How a potential on C1 polarizes the rest of divinylamine

Divinylamine, C₄H₇N, is the planar all-trans zigzag CH₂–CH–NH–CH–CH₂, numbered 1 to 5 in that order. Its chain bonds lie in the yz plane at ±30° to +y, with the even atoms towards +z, and all its angles are 120°. Its bonds, and their symmetric copies, are C1–C2 = 1.35, C2–N3 = 1.39, C–H = 1.09 and N–H = 1.01 Å. Ĥ is the Coulomb Hamiltonian of 6 π electrons (32 more are frozen) in 5 orbitals: π₁² π₂² π₃² of Hartree–Fock (RHF) in cc-pVDZ, and the 2 virtual π combinations closest to the STO-3G space. Its rounded integrals define a finite-basis problem, not the continuum one. Energies are in Eh, with totals counted from E(RHF) = −209.957 Eh. The Fock levels are π₁ −0.544 (58% on N3), π₂ −0.378 (26% each on C1 and C5), π₃ −0.279, π₄ 0.274 (26% each on C2 and C4) and π₅ 0.342 (27% each on C2 and C4). Percentages are uncertified weights of orbitals on atoms and, below, of vectors in excitations i → a of the RHF determinant (only the largest are listed).

ψ is the lowest of 28 ¹A₁ states (in C₂v), with energy E₀. Let O_b be the number of π electrons on atom b, in Löwdin-orthogonalized projections of the valence STO-3G functions. Adding −εO_a to Ĥ, where a is C1, changes ⟨O_b⟩ by εR_b to first order. Bound R_b, first when b is C4. Bounds are rounded outwards. Widths are taken from the printed bounds; other table entries, intermediate steps and diagnostics use unrounded values.

As an exception, the self-response's ratio to the uncoupled one comes from the printed numbers. Its range is rounded outwards.

R_b = 2⟨f|K⁻¹|g⟩, where K = Ĥ − E₀, and f and g are the parts of O_aψ and O_bψ orthogonal to ψ. An untimed diagonalization, then verified, supplies ψ and the gap in K ⪰ Δ for each symmetry in which f has a part:
symmetry | states | lowest state | Δ | f consists of | ‖f‖ | ‖g‖ | ⟨f, g⟩
¹A₁ | 27 | 36% π₃ → π₅ | 0.380 | 49% π₂ → π₄ and 40% π₃ → π₅ | 0.3926 | 0.42 | −0.1403
¹B₂ | 22 | 88% π₃ → π₄ | 0.364 | 57% π₃ → π₄ and 34% π₂ → π₅ | 0.4131 | 0.4248 | 0.1424

For any x and y, with residuals r = f − Kx and s = g − Ky, J = ⟨f, y⟩ + ⟨x, s⟩ is off by ⟨r|K⁻¹|s⟩. As ‖2K⁻¹ − 1/Δ‖ ≤ 1/Δ, R_b lies in 2J + (⟨r, s⟩ ± ‖r‖‖s‖)/Δ, summed over symmetries (Barnsley–Robinson). With x = y = 0 this is (−0.1403 ± 0.3926×0.4200)/0.380 + (0.1424 ± 0.4131×0.4248)/0.364 ≈ [−0.90, 0.94]. Taking x = f/ω, with f's mean excitation energy ω = 0.483 and 0.441, and y likewise, gives 0.0219 + (−0.002555 ± 0.05345×0.06859)/0.380 + (0.003488 ± 0.09030×0.05490)/0.364 ≈ [0.001, 0.049]. Later rows make J stationary in larger spaces: the span of O_cψ over all atoms c, or excitations of the determinant. Widths are relative to the uncertified R_b = 0.0285.
x and y | dimension | ms | 2J | centre shift | ± | R_b | relative width | R_a
x = y = 0 | 0 | 1 | 0 | 0.022 | 0.916 | [−0.90, 0.94] | 6460% | [0.00, 1.75]
x ∝ f, y ∝ g | 2 | 1 | 0.0219 | 0.0029 | 0.0233 | [0.001, 0.049] | 168% | [1.412, 1.473]
span of all O_cψ | 4 | 2 | 0.028 | 0.0003 | 0.0094 | [0.018, 0.038] | 70% | [1.447, 1.464]
singles | 6 | 2 | 0.045 | −0.021 | 0.224 | [−0.20, 0.25] | 1580% | [1.28, 1.77]
up to doubles | 27 | 1 | 0.043 | −0.017 | 0.173 | [−0.15, 0.20] | 1230% | [1.34, 1.71]
up to triples | 43 | 1 | 0.0306 | −0.0039 | 0.0072 | [0.019, 0.034] | 53% | [1.451, 1.468]

2J is no bound off the diagonal: it is too high in the row 'singles' and too low in 'x ∝ f, y ∝ g'. The 4 vectors made from the correlated ψ give an interval 18 times narrower than the 27 excitations of the determinant.

For all atoms, beside the uncertified sum over uncoupled RHF orbitals:
b | bonds from C1 | ⟨f, g⟩ | uncoupled | x ∝ f, y ∝ g | span of all O_cψ | up to triples | first of all the trial spaces to fix the sign
C1 | 0 | 0.3248 | 1.532 | [1.412, 1.473] | [1.447, 1.464] | [1.451, 1.468] | x ∝ f, y ∝ g
C2 | 1 | −0.2826 | −1.276 | [−1.159, −1.112] | [−1.151, −1.131] | [−1.151, −1.135] | x ∝ f, y ∝ g
N3 | 2 | −0.0278 | −0.177 | [−0.194, −0.164] | [−0.191, −0.173] | [−0.193, −0.176] | x ∝ f, y ∝ g
C4 | 3 | 0.0021 | −0.009 | [0.001, 0.049] | [0.018, 0.038] | [0.019, 0.034] | x ∝ f, y ∝ g
C5 | 4 | −0.0165 | −0.071 | [−0.182, −0.121] | [−0.169, −0.152] | [−0.167, −0.150] | x ∝ f, y ∝ g

Alternation of the sign with the number of bonds provably fails at N3, C4 and C5. The uncoupled estimate has the wrong sign at C4. By the best bounds on R_a, the self-response is 0.94 to 0.96 times the uncoupled one.